Bose–Hubbard model on the nbo net at filling 2

Each site of the infinite nbo net (the face and edge centres of a cubic lattice, with square-planar bonds) holds any number of bosons, n = b†b. A site has 4 neighbours.
H = −Σ_⟨ij⟩ K_ij + Σ u_i, with K_ij = b_i†b_j + h.c. and u = 10n(n − 1).
Bound e, the lowest energy per site at mean density ⟨n⟩ = 2.

Bounds and percentage ranges are rounded outwards (lower ends down, upper ends up). Gaps and other percentages come from the printed numbers.

Anderson's bound writes H as a sum of overlapping cluster Hamiltonians h, each at least its lowest level. A chemical potential handles the density: replacing u by v = u − 22n shifts e by −44. Each h conserves N = Σ n, so small N can be diagonalized (levels at or near the minimum are rounded down, to certified floors). For the tail of large N, h is bounded by a sum of one-site floors, since ±K_ij ≤ n_i + n_j.
A bond has h = −K₁₂ + ¼(v₁ + v₂). On |2, 2⟩, |3, 1⟩, |4, 0⟩ (symmetrized) it is [−12, −2√3, 0; −2√3, −7, −2; 0, −2, 8]. For N = 0…4 the lowest levels are 0, −6.5, −11.702, −13.745, −13.8107. For whole n the floor is 2.5n² − 9n ≥ 3n − 14 on each end, so h ≥ 3N − 28, which is at least −13 from N = 5 on. So e ≥ 44 + 2 × (−13.8107) ≥ 16.378.

For the star of bonds around a site, let h be 0.63u − 17.6n at the centre, plus the mean of 0.37u − 8.7n − 2K over its 4 neighbours. For N = 0…14 the lowest levels are 0, −17.665, −23.202, −25.992, −28.492, −30.729, −32.643, −33.771, −34.497, −34.8728, −34.856, −34.254, −33.208, −31.766, −29.907. For whole n the floor is 6.3n² − 25.9n ≥ 3n − 32.6 on the centre and 0.925n² − 3.6n ≥ 3n − 11.6 on each of 4 tips, so h ≥ 3N − 79, which is at least −34 from N = 15 on. The stars add up to H with u replaced by u − 26.3n, so e ≥ 52.6 − 34.8728 ≥ 17.727.

Trial states bound e from above. The best Gutzwiller product of one-site states that was found has probabilities P(0), P(1), … ≈ 0.001, 0.144, 0.712, 0.139, 0.004, <0.001, … with |⟨b⟩| = 1.06. From its unrounded amplitudes, on-site energy 23.0503 and hopping −4.4917 give e ≤ 18.559. Products of clusters of 2 sites, holding 1/4 of the bonds, give 18.495. Those of 4 sites, holding 3/8 of the bonds, give 18.460.

In the table, a cluster's bonds first have equal weights within a class, each with its share of its ends. Then each u, n and bond gets its own weight. The chemical potential is optimized for every entry. Sectors up to the listed N are certified one by one, on symmetric states, which hold the lowest level by Perron–Frobenius. A double star is a bond and every bond that touches it. Gaps from the reweighted bounds to 18.460 are relative to T = 4.51, the size of the hopping energy in the cluster product.
clusters | sites | N ≤ | states in the largest sector | e ≥ (equal) | e ≥ (reweighted) | gap | seconds
bonds | 2 | 24 | 13 | 16.378 | 16.378 | 46% | 0.05
stars | 5 | 14 | 241 | 17.685 | 17.744 | 16% | 0.2
hexagons | 6 | 17 | 2277 | 17.583 | 17.583 | 19% | 0.3
double stars | 8 | 27 | 138244 | 17.839 | 17.943 | 11% | 85

Once averaged over the lattice's symmetries, a state has the same ⟨n⟩, ⟨u⟩ and ⟨K⟩ throughout each class, and reweighting exploits that. The optimum of the equally weighted double stars has these uncertified averages:
part | averages | its best share of the class's u or K
α: 2 sites of degree 4 | ⟨n⟩ = 2.00, ⟨u⟩ = 22.76 | 0.73
β: 6 sites of degree 1 | ⟨n⟩ = 2.00, ⟨u⟩ = 22.06 | 0.27
1 bond α–α | ⟨K⟩ = 1.97 | 0.29
6 bonds α–β | ⟨K⟩ = 2.37 | 0.71
After reweighting, ⟨u⟩ = 22.62 on sites and ⟨K⟩ = 2.34 on bonds. Leaving the weights of n, of u or of the bonds unoptimized gives 17.882, 17.866 or 17.877. With all weights free, also making equivalent sites agree on every P(n) up to n = 5 adds nothing visible. At the reweighted optimum (17.943) the 8-site cluster has N = 16, and P(n) ≈ 0.001, 0.124, 0.751, 0.121, 0.003, <0.001, … on a site of degree 4, against 0.001, 0.140, 0.719, 0.136, 0.004, <0.001, … in the cluster product. Thus 17.943 ≤ e ≤ 18.460, and the Gutzwiller bound is too high by 2.1% to 14% of T.

With the hopping scaled by s, using reweighted stars:
s | e ≥ | Gutzwiller e ≤ | its largest |⟨b⟩|
1/4 | 19.908 | 20.000 | 0
1/2 | 19.550 | 20.000 | 0
3/4 | 18.819 | 19.539 | 0.89
5/4 | 16.443 | 17.342 | 1.14
3/2 | 15.004 | 15.986 | 1.19
2 | 11.881 | 13.019 | 1.24
As e is concave in s, the true hopping energy at s = 1 is at least (11.881 − 18.46)/1 = −6.579 and at most (18.46 − 19.55)/0.5 = −2.18.